Pairing of 14 active electrons in shells of a cubic grain: quasi-spin bounds

Above two frozen levels, the model keeps five levels at ε = 0, 2, 3, 5, 8 (in model units), with room for Ω = 3, 3, 1, 6, 3 time-reversed pairs. All 14 electrons are paired (seniority 0). With p_j pairs in level j, and S₊ = Σ S_j₊ creating a pair in any state,
H = 4 p₂ + 6 p₃ + 10 p₄ + 16 p₅ − G S₊S₋, G = 0.25.
Bound the lowest energy E in this sector.

After allowing for any numerical error, bounds are rounded outwards (lower ones down, upper ones up), and the terms that go into them to the safe side. Gaps come from the printed numbers, unless stated otherwise.

The levels are quasi-spins 3/2, 3/2, 1/2, 3, 3/2, with S_j₊S_j₋ = p_j(Ω_j − p_j + 1). The Fermi sea p = (3, 3, 1, 0, 0) gives E ≤ 18 − 0.25·(3·1 + 3·1 + 1·1) = 16.25. The total quasi-spin is ≤ 8, so its Casimir gives S₊S₋ ≤ 7·10 = 70 and E ≥ 18 − 0.25·70 = 0.5. The state φ that attains 70 fills each level to 7/16, and has energy (7/16)·126 − 17.5 ≤ 37.625.

Cauchy–Schwarz. Here the hole ordering S₊S₋ = S₋S₊ − 2 does better. With weights w = 0.09, 0.16, 0.09, 0.42, 0.24 of sum 1, S₋S₊ ≤ Σ S_j₋S_j₊/w_j, so H ≥ Σ f_j(p_j) + 0.5 with convex f_j:
f₁ = −(0.25/0.09)(p + 1)(3 − p), increments −2.778, 2.778, 8.333
f₂ = 4 p − (0.25/0.16)(p + 1)(3 − p), increments 2.438, 5.563, 8.688
f₃ = 6 p − (0.25/0.09)(p + 1)(1 − p), increments 8.778
f₄ = 10 p − (0.25/0.42)(p + 1)(6 − p), increments 7.619, 8.810, 10.000, 11.190, 12.381, 13.571
f₅ = 16 p − (0.25/0.24)(p + 1)(3 − p), increments 14.958, 17.042, 19.125
The 7 smallest increments end at 8.688 (next: 8.778) and give p = (3, 3, 0, 1, 0), so E ≥ 0 + 12 − 2.7778 + 4.0476 − 3.125 + 0.5 ≥ 10.644.

Pair vibrations (RPA). Close the lowest three levels, with seven pairs and energy 18. Let b = S_j₋/√Ω_j above and S_j₊/√Ω_j below. Then b†b is at most the number of excitations and [b, b†] ≤ 1, so Bogoliubov's sum of squares for true bosons, if stable, still bounds H from below. Give the bosons the coupling 0.21, and bound the other 0.04 of G by the Casimir. The modes solve
3/z + 3/(z − 4) + 1/(z − 6) + 6/(10 − z) + 3/(16 − z) = 1/0.21.
At z = 7.0001 the left side is at most 0.42857 + 0.99997 + 0.99991 + 2.00007 + 0.33334 < 1/0.21, so this chemical potential is stable, and the roots below that are ≤ 0.6005, 4.8398 and 7.0001. Their shifts from the closed levels give the zero-point energy, so E ≥ 18 − (0.6005 − 0) − (4.8398 − 4) − (7.0001 − 6) − 0.04·70 ≥ 12.759.

Barta. No off-diagonal element of H is positive, so E is at least the least local energy Hψ/ψ of any ψ > 0. With the amplitude Π x_j^p_j on each placement of the 7 pairs, Hψ/ψ = Σ 2ε_j p_j − G[7 + (Σ p_j/x_j)(Σ (Ω_j − p_j) x_j)]. For x = 1, 1, 1, 0.23, 0.14, the five lowest of the 113 fillings p and the highest are
(3, 3, 1, 0, 0): 18 − 0.25·(7 + 7·1.8) ≥ 13.100
(3, 0, 0, 4, 0): 40 − 0.25·(7 + 20.3914·4.88) ≥ 13.372
(3, 3, 0, 1, 0): 22 − 0.25·(7 + 10.3479·2.57) ≥ 13.601
(0, 0, 0, 6, 1): 76 − 0.25·(7 + 33.2299·7.28) ≥ 13.771
(0, 0, 0, 4, 3): 88 − 0.25·(7 + 38.8199·7.46) ≥ 13.850
(0, 3, 1, 0, 3): 66 − 0.25·(7 + 25.4286·4.38) ≥ 36.405
So E ≥ 13.100.

Two-level pieces. Write H as a sum of four pieces, each with one step of the spectrum and a share of G, so that E is at least the sum of their minima. With q pairs above level k, a piece is tridiagonal in q, for two quasi-spins that Perron–Frobenius makes maximal.
k | piece | quasi-spins | q | lowest ≥
1 | 4 q − 0.0025 S₊S₋ | 3/2, 13/2 | 4 to 7 | 15.8922
2 | 2 q − 0.0725 S₊S₋ | 3, 5 | 1 to 7 | 0.3455
3 | 4 q − 0.1725 S₊S₋ | 7/2, 9/2 | 0 to 7 | −2.5253
4 | 6 q − 0.0025 S₊S₋ | 13/2, 3/2 | 0 to 3 | −0.1227
Piece 1 has diagonal (15.8925, 19.8775, 23.8725, 27.8775) and off-diagonal −0.0025·(√135, √192, √147). Shifted by −15.8922, its pivots are 0.000300, 1.17, 7.98, 12 > 0.
Piece 2 has diagonal (0.84, 1.97, 3.39, 5.1, 7.1, 9.39, 11.97) and off-diagonal −0.0725·(√108, √240, √336, √360, √300, √168). Shifted by −0.3455, its pivots are 0.495, 0.477, 0.397, 0.308, 0.612, 6.47, 11 > 0.
Piece 4 has diagonal (−0.1225, 5.8725, 11.8775, 17.8925) and off-diagonal −0.0025·(√147, √192, √135). Shifted by 0.1227, its pivots are 0.000200, 1.40, 12.0, 18 > 0.
Summing all four, E ≥ 13.589.

The projected BCS state (S₁₊ + 0.57 S₂₊ + 0.36 S₃₊ + 0.051 S₄₊ + 0.023 S₅₊)⁷|0⟩/7! has a squared norm of about 0.00606, the t⁷ coefficient of (1 + t)³ (1 + 0.3249 t)³ (1 + 0.1296 t) (1 + 0.002601 t)⁶ (1 + 0.000529 t)³. It has ⟨p⟩ ≈ 2.96, 2.87, 0.894, 0.255, 0.0263 and, from unrounded values, Σ 2ε_j⟨p_j⟩ ≤ 19.8044 and ⟨S₊S₋⟩ ≥ 18.01444, so E ≤ 19.8044 − 0.25·18.01444 ≤ 15.3008. Barta's least and greatest local energies Hψ/ψ for a converged ψ > 0 (113 components, 20 ms) give 15.2523 ≤ E ≤ 15.2524, with ⟨p⟩ ≈ 2.95, 2.86, 0.882, 0.280, 0.0289. That upper bound is a gain of 0.9976 on the sea, of which this projected state misses 4.9%.

The column G = 0.25 gives the gap from each lower bound above to 15.2524, as a share of that gain. The other two use their own gains, and retuned, unrounded bounds.
method | G = 0.0625 | G = 0.25 | G = 1 | time
Casimir | 11107% | 1479% | 90% | <1 ms
Cauchy–Schwarz | 1648% | 462% | 74% | 60 ms
bosons | 2.6% | 250% | 53% | 0.1 s
Barta | 465% | 216% | 8.8% | 0.1 s
two-level pieces | 128% | 167% | 12% | 80 ms